Bound states of a waveguide junction with three leads

↑ · · · A → ·
B C · D E · ·
· F G H I J K
· L · · · ↓ ·
M N O · · · ·
P · · · · · ·

The lettered columns are 2, 3, 2, 3, 2, 3 and 3 wide, and the rows, from the top, 3, 3, 3, 2, 3 and 2 high. Each arrow continues its row or column to infinity. With hard walls, bound the eigenvalues λₙ of −∇² below the continuum.

Bounds are rounded outwards (lower ones down, upper ones up). Gaps and binding energies come from the printed numbers.

The leads are 2 and 3 wide, so the continuum's edge is π²/9 = 1.096623. Hersch's method gives each shared border its own number p, and adds p∫ψ² over that border to the energy on one side and −p∫ψ² on the other, which changes nothing in total. Each piece then separates into intervals with these Robin coefficients at their ends (∞ at walls), and λ₁ is at least the lowest piece's level. The table gives each interval's two coefficients and its ground state, with rounded constants and coordinates measured within the piece, and adds up the exact levels, each rounded down.

piece | x ends: ground state | y ends: ground state | level ≥
A | (∞, 0.76): sin(1.09x) | (−0.83, ∞): sinh(0.818(3−y)) | 1.187 − 0.669 = 0.518
B | (∞, −0.64): sinh(0.471x) | (∞, 1.4): sin(0.863y) | −0.223 + 0.744 = 0.521
C | (0.64, ∞): sin(0.757(3−x)) | (−0.39, ∞): sinh(0.242(3−y)) | 0.573 − 0.059 = 0.514
D | (∞, 0.09): sin(0.575x) | (−0.12, ∞): sin(0.434(3−y)) | 0.330 + 0.188 = 0.518
E | (−0.09, ∞): sin(0.724(2−x)) | (−0.25, 0.83): sinh(0.0948(3−y) + 0.11) | 0.523 − 0.009 = 0.514
F | (∞, −0.05): sin(0.490x) | (0.71, 0.39): cos(0.525y − 0.93) | 0.239 + 0.275 = 0.514
G | (0.05, −0.7): cosh(0.761x + 0.066) | (∞, ∞): sin(πy/3) | −0.580 + 1.096 = 0.516
H | (0.7, 0.07): sin(0.406x + 0.53) | (∞, 0.12): sin(0.590y) | 0.164 + 0.348 = 0.512
I | (−0.07, 0.35): cos(0.311x + 0.22) | (∞, 0.25): sin(0.647y) | 0.096 + 0.418 = 0.514
J | (−0.35, 0.77): sinh(0.304(3−x) + 0.42) | (0.76, ∞): sin(0.781(3−y)) | −0.093 + 0.609 = 0.516
K | (−0.77, ∞): sinh(0.753(3−x)) | (∞, ∞): sin(πy/3) | −0.568 + 1.096 = 0.528
L | (∞, ∞): sin(πx/3) | (0.15, −0.71): cosh(0.757y + 0.20) | 1.096 − 0.574 = 0.522
M | (∞, −0.64): sinh(0.471x) | (1.4, ∞): sin(0.863(3−y)) | −0.223 + 0.744 = 0.521
N | (0.64, 0.83): cos(0.592x − 0.82) | (∞, −0.15): sin(0.405y) | 0.350 + 0.164 = 0.514
O | (−0.83, ∞): sinh(0.752(2−x)) | (∞, ∞): sin(πy/3) | −0.566 + 1.096 = 0.530
P | (∞, ∞): sin(πx/2) | (∞, −1.4): sinh(1.39y) | 2.467 − 1.930 = 0.537

The lead at B, with p = −1.4, has π²/4 − 1.4² ≥ 0.507 and the leads at A and J, with p = −0.76, have π²/9 − 0.76² ≥ 0.519. So λ₁ ≥ 0.507.

Cutting off a lead 1.5 widths down with a Robin wall of coefficient κ leaves a tail that costs at least its threshold minus κ². So λₙ is at least the smaller of that and the cut region's n-th level, which finite elements bound by Lehmann–Goerisch. The same functions, with tails that decay at the rate κ, give upper bounds. Binding is the edge minus the upper bound.

n | widest lead's κ | lower | upper | binding/edge | gap/binding
1 | 0.7254 | 0.570222 | 0.570229 | 48.0% | 0.0013%
2 | 0.5144 | 0.831883 | 0.831899 | 24.1% | 0.0060%
3 | 0.441 | 0.902056 | 0.902074 | 17.7% | 0.0093%
4 | 0.3871 | 0.946686 | 0.946712 | 13.7% | 0.017%

Neumann cuts at the arrows' tails (Robin ones in narrower leads) leave level 5 at or above 1.197, so exactly four levels lie below the edge. The maps give the trial probabilities in percent (uncertified), with the sign of ψ, or ± where both signs matter.

n = 1, with under 1% in the leads:
 ·  ·  ·  · <1  ·  ·
<1 <1  · 26 13  ·  ·
 · <1  2 35 20  4 <1
 · <1  ·  ·  ·  ·  ·
<1 <1 <1  ·  ·  ·  ·
<1  ·  ·  ·  ·  ·  ·

n = 2, with under 1% in the leads:
  ·   ·   ·   ·  <1   ·   ·
 +1 +12   ·  <1  <1   ·   ·
  · +43  +9  ±1  −1  −1  <1
  · +13   ·   ·   ·   ·   ·
 +2 +16  +1   ·   ·   ·   ·
 <1   ·   ·   ·   ·   ·   ·

n = 3, with 19% in the leads:
  ·   ·   ·   ·  <1   ·   ·
 <1  <1   ·  −4  −1   ·   ·
  ·  <1  <1  −3  +6 +56  +8
  ·  +1   ·   ·   ·   ·   ·
 <1  +2  <1   ·   ·   ·   ·
 <1   ·   ·   ·   ·   ·   ·

n = 4, with 1% in the leads:
  ·   ·   ·   ·  <1   ·   ·
 −2 −11   ·  +1  <1   ·   ·
  · −13  −3  <1  <1  −1  <1
  ·  +7   ·   ·   ·   ·   ·
 +7 +49  +5   ·   ·   ·   ·
 <1   ·   ·   ·   ·   ·   ·